Bose–Bose mixture on the Union Jack lattice at filling 1/2 + 1/2

Each site of the infinite Union Jack lattice (a square lattice of A sites, with a B site in every square joined to its corners) holds any number of bosons a and b, with n = n_a + n_b. An A site (1/2 of all) has 4 square bonds and 4 diagonal bonds, and a B site has 4 diagonal bonds.
H = −Σ_square K_ij − ¼ Σ_diagonal K_ij + Σ u_i, with K_ij = a_i†a_j + b_i†b_j + h.c. and u = (3/2)n_a(n_a − 1) + 3n_b(n_b − 1) + (3/2)n_a n_b.
Bound e, the lowest energy per site at mean density ⟨n_a⟩ = 1/2 and ⟨n_b⟩ = 1/2.

Bounds and percentage ranges are rounded outwards (lower ends down, upper ends up), and the tail's coefficients down. Gaps and other percentages come from the printed numbers.

Anderson's bound writes H as a sum of overlapping cluster Hamiltonians h, each at least its lowest level. A chemical potential handles the density: replacing u by v = u + 1.56n_a + 0.95n_b shifts e by 1.255. Each h conserves N = Σ n, so small N can be diagonalized (levels at or near the minimum are rounded down, to certified floors). For the tail of large N, h is bounded by a sum of one-site floors, since ±K_ij ≤ n_i + n_j, and minimizing over the composition gives u ≥ (21/16)n² − (3/2)n_a − 3n_b. Of the coefficients of n_a and n_b, the lower is used for n.
A square bond has h = −K₁₂ + 0.2(v₁ + v₂). On |a, b⟩, |ab, 0⟩ (symmetrized) it is [0.502, −2; −2, 0.802]. For N = 0…9 the lowest levels, with their (N_a, N_b), are 0, −0.81 (0, 1), −1.354 (1, 1), −1.6173 (2, 1), −1.6175 (2, 2), −1.444 (3, 2), −0.98 (4, 2), −0.222 (5, 2), 0.802 (5, 3), 2.003 (6, 3). For whole n the floor is 0.2625n² − 1.41n ≥ n − 5.4875 on each end, so h ≥ N − 10.975, which is at least −0.975 from N = 10 on.
A diagonal bond, from A to B, has h = −¼K₁₂ + 0.05v₁ + ¼v₂. On |0, ab⟩, |b, a⟩, |a, b⟩, |ab, 0⟩ it is [1.0025, −1/4, −1/4, 0; −1/4, 7/16, 0, −1/4; −1/4, 0, 0.3155, −1/4; 0, −1/4, −1/4, 0.2005]. For N = 0…7 the lowest levels, with their (N_a, N_b), are 0, −0.125 (0, 1), −0.1254 (1, 1), −0.011 (2, 1), 0.188 (2, 2), 0.486 (3, 2), 0.904 (4, 2), 1.443 (5, 2). For whole n the floor is 0.065625n² − 0.3525n ≥ 0.3n − 1.6219 on A and 0.32812n² − 0.7625n ≥ 0.3n − 0.81252 on B, so h ≥ 0.3N − 2.43442, which is at least −0.0345 from N = 8 on.
So e ≥ −1.255 − 1.6175 + 2 × (−0.1254) ≥ −3.124.

Trial states bound e from above. The best Gutzwiller product of one-site states that was found has probabilities P(0), P(1), … ≈ 0.137, 0.391, 0.331, 0.118, 0.021, 0.002, <0.001, … with |⟨a⟩| = 0.89 and |⟨b⟩| = 0.79 on A, and 0.548, 0.408, 0.043, 0.001, <0.001, … with |⟨a⟩| = 0.41 and |⟨b⟩| = 0.52 on B. From its unrounded amplitudes, on-site energy 1.0981 and hopping −3.5837 give e ≤ −2.485. Products of clusters of 2 and 1 sites, holding 1/4 of the square bonds, give −2.492.

In the table, a cluster's bonds first have equal weights within a class, each with its share of its ends. Then each u, n_a, n_b and bond gets its own weight. The chemical potential is optimized for every entry. Sectors up to the listed N are certified one by one, on symmetric states, which hold the lowest level by Perron–Frobenius. An asterisk means that the tail's floor is reached, so a higher N could do better. Gaps from the reweighted bounds to −2.492 are relative to T = 3.59, the size of the hopping energy in the cluster product.
clusters | sites | N ≤ | states in the largest sector | e ≥ (equal) | e ≥ (reweighted) | gap | seconds
bonds | 2, 2 | 18 | 100 | −3.123 | −3.026* | 15% | 2
pairs of adjacent bonds of one class | 3, 3, 3 | 19 | 1830 | −2.969 | −2.843* | 9.8% | 34
triangles | 3 | 16 | 1025 | −2.908 | −2.908 | 12% | 4

For the pairs of adjacent bonds of one class, leaving the weights of n, of u or of the bonds unoptimized gives −2.892, −2.874 or −2.852. With all weights free, also making equivalent sites agree on every P(n) up to n = 4 gives −2.842. Thus −2.842 ≤ e ≤ −2.492, and the Gutzwiller bound is too high by 0.19% to 10% of T.

With the hopping scaled by s, using reweighted bonds:
s | e ≥ | Gutzwiller e ≤
1/4 | −0.472 (limited by the tail) | −0.227
1/2 | −1.231 (limited by the tail) | −0.846
3/4 | −2.092 (limited by the tail) | −1.621
5/4 | −3.971 (limited by the tail) | −3.405
3/2 | −4.962 (limited by the tail) | −4.360
2 | −7.007 (limited by the tail) | −6.337
As e is concave in s, the true hopping energy at s = 1 is at least (−7.007 + 2.492)/1 = −4.515 and at most (−2.492 + 0.472)/0.75 < −2.693.